Classical Heisenberg spins on the fcc lattice, with J₁, J₃ and J₄

The infinite fcc lattice consists of the integer points (x, y, z) with x + y + z even, with metric R² = x² + y² + z². Each site has a classical unit vector S in three dimensions, and H = Σ J Sᵢ·Sⱼ, counting each pair once, with couplings labelled by symmetry class.

class | R² | example | pairs per site
1 | 2 | (0,0,0) to (1,1,0) | 6
3 | 6 | (0,0,0) to (2,1,1) | 12
4 | 8 | (0,0,0) to (2,2,0) | 6

Bound the ground-state energy per site, E₀, for (J₁, J₃, J₄) = (−5, 3, 1), (−3, −1, 1), (6, 2, −1) and (−10, 5, 2).

Decimal bounds are rounded outwards (lower ones down, upper ones up). The field that saturates the spins is rounded up, and gaps come from the printed bounds.

The Luttinger–Tisza method relaxes |S| = 1 on every site to ⟨|S|²⟩ = 1 on average. The energy is then a quadratic form in Fourier modes, so E₀ ≥ min λ(k), where λ is Λ = ½ Σ J e^(ik·r), summed over the separations r. Here k·r = ux + vy + wz.
Λ = 2J₁(cos u cos v + cos u cos w + cos v cos w) + 4J₃(cos 2u cos v cos w + cos u cos 2v cos w + cos u cos v cos 2w) + 2J₄(cos 2u cos 2v + cos 2u cos 2w + cos 2v cos 2w)

Symmetric points of the zone give:
k₁ = (0°, 0°, 0°): 6J₁ + 12J₃ + 6J₄
k₂ = (180°, 0°, 0°): 6J₄ − 2J₁ − 4J₃
k₃ = (180°, 90°, 0°): 4J₃ − 2J₁ − 2J₄
k₄ = (90°, 90°, 90°): 6J₄

For (−5, 3, 1), in terms of each class's mean C = ⟨Sᵢ·Sⱼ⟩, the energy per site is E = −30C₁ + 36C₃ + 6C₄ ≥ −72. A squared sum of the spins a, b, c, … of a cluster is never negative, and averaging it over the cluster's symmetry images constrains these means. Brackets give the classes of its pairs. Elaborate squares can do better than simple ones, but are listed only where they match the best bound from λ.
On the centred triangle a (0,1,−1), b (−1,−1,0), c (0,0,0), d (1,0,1) [ac, bc, cd in class 1; ab, ad, bd in 3], ⟨|a + b − c + d|²⟩ = 4 − 6C₁ + 6C₃, so L₁ = 2 − 3C₁ + 3C₃ ≥ 0.
On the equilateral triangle a (1,2,−1), b (0,0,0), c (2,1,1) [all pairs in class 3], ⟨|a + b + c|²⟩ = 3 + 6C₃, so L₂ = 1 + 2C₃ ≥ 0.
On a (0,0,0), b (1,1,0), c (2,2,0), d (2,0,2), e (0,2,2) [ab, bc in 1; bd, be in 3; ac, ad, ae, cd, ce, de in 4], L₃ = ⟨|a + b + c + d + e|²⟩ = 5 + 4C₁ + 4C₃ + 12C₄ ≥ 0. So E + 149/6 = (32/3)L₁ + L₂ + (1/2)L₃ ≥ 0.
In floating point, λ = 12, 4, 20, 6 at the symmetric points. A numerical search suggests the line k = (q, 0, 0). Along it, with t = cos q, λ = 32t² + 4t − 24, which is least at t = −1/16, where it is −193/8. The least found is −193/8, at k = (93.6°, 0°, 0°). A grid of N steps along each reciprocal period misses at most B(2π/N)²/8, where B sums bounds on Λ's second derivatives in those phases. With B = 243, the grids N = 8, 64, 8192 (refined only where needed, in interval arithmetic) have the least λ = −24, −24.0846, −24.1250, and so prove E₀ ≥ −42.8, −24.38, −24.1251, in 0.2 s.
Coplanar spins at azimuth k·r on the site at r, with k = (93.6°, 0°, 0°), all at polar angle 90° (as whenever none is given), have C = (0.291473, −0.372565, −0.328076) and E ≤ −24.1249. So −24.1251 ≤ E₀ ≤ −24.1249. Relative to the size of the upper bound, the gaps were 198% (bonds), 2.9% (squares) and 0.00083% (Luttinger–Tisza, all from the grid and rounding). The lower bound used only ⟨|S|²⟩ = 1, so it holds for every mode. The uniform mode has eigenvalue 12, so at magnetization M, E ≥ −24.1251 + 36.1251M², and a field h ≥ 72.26, which adds −hM, saturates the spins.

For (−3, −1, 1), E = −18C₁ − 12C₃ + 6C₄ ≥ −36.
On (0,0,0), (2,2,0), (1,0,1) [ac in 1; bc in 3; ab in 4], ⟨|2c − a − b|²⟩ = 6 − 4C₁ − 4C₃ + 2C₄, so L₄ = 3 − 2C₁ − 2C₃ + C₄ ≥ 0. So E + 24 = 6L₄ + 6(1 − C₁) ≥ 0.
Here λ = −24, 16, 0, 6 at the symmetric points. The least found is −24, at k₁.
Collinear spins with k = (0°, 0°, 0°) have C = (1, 1, 1) and E = −24. So E₀ = −24. The gaps were 50% (bonds) and 0 (squares).

For (6, 2, −1), E = 36C₁ + 24C₃ − 6C₄ ≥ −66.
On the rectangle a (0,1,−1), b (0,0,0), c (2,2,0), d (2,1,1) [ab, cd in 1; ac, bd in 3; ad, bc in 4], ⟨|b + d − a − c|²⟩ = 4 − 4C₁ + 4C₃ − 4C₄, so L₅ = 1 − C₁ + C₃ − C₄ ≥ 0.
On the tetrahedron a (−1,−1,0), b (0,0,0), c (1,0,1), d (0,1,1) [ab, bc, bd, cd in 1; ac, ad in 3], ⟨|a + b + c + d|²⟩ = 4 + 8C₁ + 4C₃, so L₆ = 1 + 2C₁ + C₃ ≥ 0. So E + 26 = 4L₅ + 20L₆ + 2(1 − C₄) ≥ 0.
Here λ = 54, −26, −2, −6 at the symmetric points. The least found is −26, at k₂.
Collinear spins with k = (180°, 0°, 0°) have C = (−1/3, −1/3, 1) and E = −26. So E₀ = −26. The gaps were 154% (bonds) and 0 (squares).

For (−10, 5, 2), E = −60C₁ + 60C₃ + 12C₄ ≥ −132.
On the regular tetrahedron a (0,0,0), b (2,2,0), c (2,0,2), d (0,2,2) [all pairs in class 4], ⟨|a + b + c + d|²⟩ = 4 + 12C₄, so L₇ = 1 + 3C₄ ≥ 0. So E + 44 = 20L₁ + 4L₇ ≥ 0.
Here λ = 12, 12, 36, 12 at the symmetric points. A numerical search suggests the line k = (−q, 0, 180° + 2q). Along it, with t = cos q, λ = 64t⁶ + 160t⁵ − 144t⁴ − 160t³ + 136t² − 44, which is least at t = 0. The least found is −44, at k = (90°, 0°, 0°).
Coplanar spins with k = (90°, 0°, 0°) have C = (1/3, −1/3, −1/3) and E = −44. So E₀ = −44. The gaps were 200% (bonds) and 0 (squares).